Lowest level of a polyomino of 19 squares with free, attractive and hard walls

· · · A · · ·
· B C D E · ·
· F G H I · ·
· J K L M N O
P Q R · · · ·
· · S · · · ·

In the union of these 19 unit squares, a particle has the energy ∫|∇ψ|² + ∮αψ², so that ∂ψ/∂n + αψ = 0 on the boundary. Here α = ∞ (hard, ψ = 0) along the top of E and the right of O; α = −1 along the bottom of PQ, the top of P and the left of A; and α = 0 (free, or Neumann) on every other wall. Bound the lowest eigenvalue λ, in the continuum, and decide its sign. Which shared edges matter most to the lower bound?

Bounds are rounded outwards (lower ones down, upper ones up). Gaps and losses come from the printed numbers.

Along a straight run of squares, the energy per unit probability is at least the lowest level of an interval with the same length and end coefficients.

direction | runs | length | α at the ends | level ≥
along x | A | 1 | −1, 0 | −1.440
along x | BCDE, FGHI | 4 | 0, 0 | 0
along x | JKLMNO | 6 | 0, ∞ | 0.068
along x | PQR | 3 | 0, 0 | 0
along x | S | 1 | 0, 0 | 0
along y | ADHL | 4 | 0, 0 | 0
along y | BFJQ | 4 | −1, 0 | −1.002
along y | CGKRS | 5 | 0, 0 | 0
along y | EIM | 3 | 0, ∞ | 0.274
along y | N, O | 1 | 0, 0 | 0
along y | P | 1 | −1, −1 | −2.383

No square's two runs are cheaper than P's, so slicing gives λ ≥ −2.383.

From above, try a piecewise bilinear ψ with these corner values:

 ·  ·  ·  0  0  ·  ·  ·
 ·  0  0  0  0  0  ·  ·
 ·  0  0  0  0  0  ·  ·
 ·  1  1  0  0  0  0  0
19  8  3  1  0  0  0  0
19 16  4  2  ·  ·  ·  ·
 ·  ·  1  2  ·  ·  ·  ·

Summed over A to S, ∫|∇ψ|² = (0 + 0 + 0 + 0 + 0 + 6 + 4 + 0 + 0 + 184 + 28 + 4 + 0 + 0 + 0 + 454 + 604 + 30 + 24)/6 = 223 and ∫ψ² = (0 + 0 + 0 + 0 + 0 + 12 + 4 + 0 + 0 + 466 + 70 + 4 + 0 + 0 + 0 + 8860 + 2452 + 240 + 192)/36 = 1025/3. The integral of ψ² is 1834/3 where α = −1. So λ ≤ −233/205 ≤ −1.136.

Hersch's method gives each shared edge its own number p, and adds p∫ψ² over that edge to the energy on one side and −p∫ψ² on the other, which changes nothing in total. Each square then separates into intervals with these Robin coefficients at their ends (α at walls), and λ is at least the lowest square's level. The table gives each interval's two coefficients and its ground state, with rounded constants and coordinates measured within the square, and adds up the exact levels, each rounded down.

square | x ends: ground state | y ends: ground state | level ≥
A | (−1, 0): cosh(1.20(1−x)) | (−0.19, 0): cosh(0.450(1−y)) | −1.440 − 0.203 = −1.643
B | (0, 0.33): cos(0.545x) | (−1.23, 0): cosh(1.39(1−y)) | 0.296 − 1.938 = −1.642
C | (−0.33, 0.68): sin(0.335(1−x) + 0.46) | (−1.15, 0): cosh(1.32(1−y)) | 0.112 − 1.756 = −1.644
D | (−0.68, 1.22): sinh(0.496(1−x) + 0.43) | (−1.03, 0.19): cosh(1.18(1−y) + 0.16) | −0.247 − 1.394 = −1.641
E | (−1.22, 0): cosh(1.38(1−x)) | (−0.9, ∞): sin(0.542(1−y)) | −1.915 + 0.294 = −1.621
F | (0, 0.48): cos(0.642x) | (−1.42, 1.23): cosh(1.43(1−y) + 1.3) | 0.412 − 2.052 = −1.640
G | (−0.48, 0.91): sinh(0.0771(1−x) + 0.085) | (−1.27, 1.15): cosh(1.28(1−y) + 1.5) | −0.006 − 1.640 = −1.646
H | (−0.91, 1.22): sinh(0.853(1−x) + 0.87) | (−0.96, 1.03): sinh(0.948(1−y) + 1.6) | −0.729 − 0.899 = −1.628
I | (−1.22, 0): cosh(1.38(1−x)) | (−0.3, 0.9): sin(0.524(1−y) + 0.53) | −1.915 + 0.274 = −1.641
J | (0, 0.89): cos(0.824x) | (−1.52, 1.42): cosh(1.53(1−y) + 1.7) | 0.678 − 2.327 = −1.649
K | (−0.89, 1.53): sinh(0.774(1−x) + 0.56) | (−1.05, 1.27): sinh(1.02(1−y) + 1.1) | −0.599 − 1.042 = −1.641
L | (−1.53, 1.37): cosh(1.54(1−x) + 1.4) | (0, 0.96): cos(0.848y) | −2.367 + 0.718 = −1.649
M | (−1.37, 1.29): cosh(1.38(1−x) + 1.7) | (0, 0.3): cos(0.522y) | −1.893 + 0.272 = −1.621
N | (−1.29, 1.49): sinh(1.27(1−x) + 1.3) | (0, 0): 1 | −1.624
O | (−1.49, ∞): sinh(1.27(1−x)) | (0, 0): 1 | −1.623
P | (0, 0.99): cos(0.857x) | (−1, −1): cosh(1.54y − 0.77) | 0.734 − 2.383 = −1.649
Q | (−0.99, 1.77): sinh(0.883(1−x) + 0.55) | (−1, 1.52): sinh(0.927(1−y) + 0.71) | −0.780 − 0.859 = −1.639
R | (−1.77, 0): cosh(1.86(1−x)) | (1.1, 1.05): cos(1.35y − 0.68) | −3.454 + 1.814 = −1.640
S | (0, 0): 1 | (0, −1.1): cosh(1.28y) | −1.647

Hence λ ≥ −1.649, set by J, L and P. Subdividing tightens this. Each row below uses the optimal p on its grid for the lower bound, and Rayleigh–Ritz with piecewise biquadratic functions for the upper one. The best trial state's kinetic energy is 1.01. Graded parts grow as 1:3:5:… from both ends.

parts per side | numbers p | functions | lower | upper | gap/kinetic energy | time
1 | 25 | 97 | −1.646 | −1.520 | 12% | 9 ms
2 equal | 126 | 347 | −1.590 | −1.537 | 5.2% | 20 ms
4 graded | 556 | 1303 | −1.560 | −1.545 | 1.5% | 50 ms
8 graded | 2328 | 5039 | −1.5512 | −1.5474 | 0.38% | 0.2 s
16 graded | 9520 | 19807 | −1.54867 | −1.54771 | 0.095% | 0.9 s

The attraction pulls λ below zero, which the bilinear trial state is the first to prove.

The undivided squares give −1.646 with optimal p. Here one edge at a time is held at p = 0, a plain Neumann cut, and the others are re-optimized.

edge | size of its best p | λ ≥ | loss
P–Q | 0.99 | −2.383 | 0.737
Q–R | 1.77 | −1.790 | 0.144
J–Q | 1.52 | −1.752 | 0.106
R–S | 1.10 | −1.661 | 0.015
K–R | 1.05 | −1.656 | 0.010
J–K | 0.89 | −1.652 | 0.006
F–J | 1.42 | −1.651 | 0.005
K–L | 1.53 | −1.648 | 0.002
G–K | 1.27 | −1.648 | 0.002
B–F | 1.23 | −1.646 | <0.001
H–L | 0.96 | −1.646 | <0.001
G–H | 0.92 | −1.646 | <0.001
F–G | 0.48 | −1.646 | <0.001
C–G | 1.15 | −1.646 | <0.001

No other edge costs more than the last row. The largest p, 1.77 at Q–R, isn't the most needed: its two squares hold 17% of the best trial state, and those of P–Q hold 96%.